Quadrupole sum rules for the m = 2 state of planar hydrogen, and the bounds that they give

In atomic units and the continuum, H = −½∇² − 1/r in the plane, and ψ is its nodeless state with m = 2, of energy E = −2/25. The operator W = (x + iy)² raises its angular momentum by 2. Let w be the weights of the normalized Wψ on the levels of H, continuum included, and ω their energies above E, in units of 2|E|. From the sums t_k = Σw/ωᵏ, bound the weight C in the continuum; and X = Σww′/(ω + ω′), this channel's dispersion sum for two such systems. Bounds are rounded outwards. Widths are taken from the printed bounds; other table entries, intermediate steps and diagnostics use unrounded values.

With s = 2r/5, the reduced radial function of Wψ is g = s^(9/2) e⁻ˢ, with the moments ⟨s⁻²⟩ = 1/18, ⟨s⁻¹⟩ = 2/9, ⟨s⟩ = 5, ⟨s²⟩ = 55/2 and ⟨s³⟩ = 165. In its channel, K = (H − E)/(2|E|) acts as K sʲg = [(j + 2)sʲ⁻¹ − ½j(j + 8)sʲ⁻²]g. Its lowest levels are ω₁ = ½(1 − (5/9)²) = 28/81 and ω₂ = ½(1 − (5/11)²) = 48/121, and the continuum starts at ½. Since Kg = 2g/s, t₋₁ = 4/9 and t₋₂ = 2/9.

Inverse powers stay polynomial (Dalgarno–Lewis). Matching from the top power down gives K⁻¹g = (3/4 + s/3)g, K⁻²g = (19/16 + 19s/36 + s²/12)g and K⁻³g = (115/48 + 115s/108 + 289s²/1440 + s³/60)g. So t₁ = 3/4 + 5/3 = 29/12, t₂ = ‖K⁻¹g‖²/‖g‖² = 9/16 + 5/2 + 55/18 = 881/144, and likewise t₃ = 27629/1728, t₄ = 886301/20736 and t₅ = 28907027/248832. All sums to t₁₈ take 41 ms in exact arithmetic. They are moments in u = 1/ω, which lies between 0 and 81/28. Gauss's rule with k free nodes matches 2k moments, and Radau's, with one more node fixed, matches 2k + 1. If a function's next derivative keeps one sign, so does the error of either.

The continuum is u ≤ 2. Under the weights w, u has mean 29/12 and variance 881/144 − (29/12)² = 5/18. By Cantelli, C ≤ (5/18)/(5/18 + (5/12)²) = 8/13 ≈ 0.6154. With k = 2, the rule that has a node at 2 puts the rounded weights 0.0585 at 1.036, 0.3777 at 2.000 and 0.5638 at 2.839. Its weight below 2, without and with that node, encloses C (Chebyshev–Markov–Stieltjes). The width is that node's weight.
k | last sum used | lower | upper | width/C
1 | t₂ | 0 | 0.616 | 285%
2 | t₄ | 0.058 | 0.437 | 175%
3 | t₆ | 0.061 | 0.432 | 171%
4 | t₈ | 0.104 | 0.348 | 113%
5 | t₁₀ | 0.121 | 0.327 | 95%
6 | t₁₂ | 0.122 | 0.325 | 94%
The closed-form spectrum gives C = 0.216353 to six digits (uncertified).

For X, the kernel uu′/(u + u′) has negative even derivatives in each variable, so Gauss's rule for w is too high. That for wω, with the kernel u²u′²/(u + u′), is too low. One node each gives 1/(2t₋₁) = 9/8 ≤ X ≤ t₁/2 = 29/24. Two nodes for w are the roots of 209/48 − 13u/3 + u², with 0.2857 at 1.583 and 0.7143 at 2.750. So X ≤ 0.2857²×0.79167 + 2×0.2857×0.7143×1.0048 + 0.7143²×1.3750 ≈ 1.177. For wω they are 0.1506 at 1.395 and 0.2938 at 2.689.
k | last sum used | lower | upper | width/X
1 | t₁ | 1.125 | 1.209 | 7.1%
2 | t₃ | 1.1743 | 1.1763 | 0.17%
3 | t₅ | 1.175581 | 1.175636 | 0.0047%
4 | t₇ | 1.1756172 | 1.1756191 | 0.00016%
5 | t₉ | 1.175618443 | 1.175618517 | 6.3×10⁻⁶%
The closed-form spectrum gives X = 1.17562 to six digits (uncertified).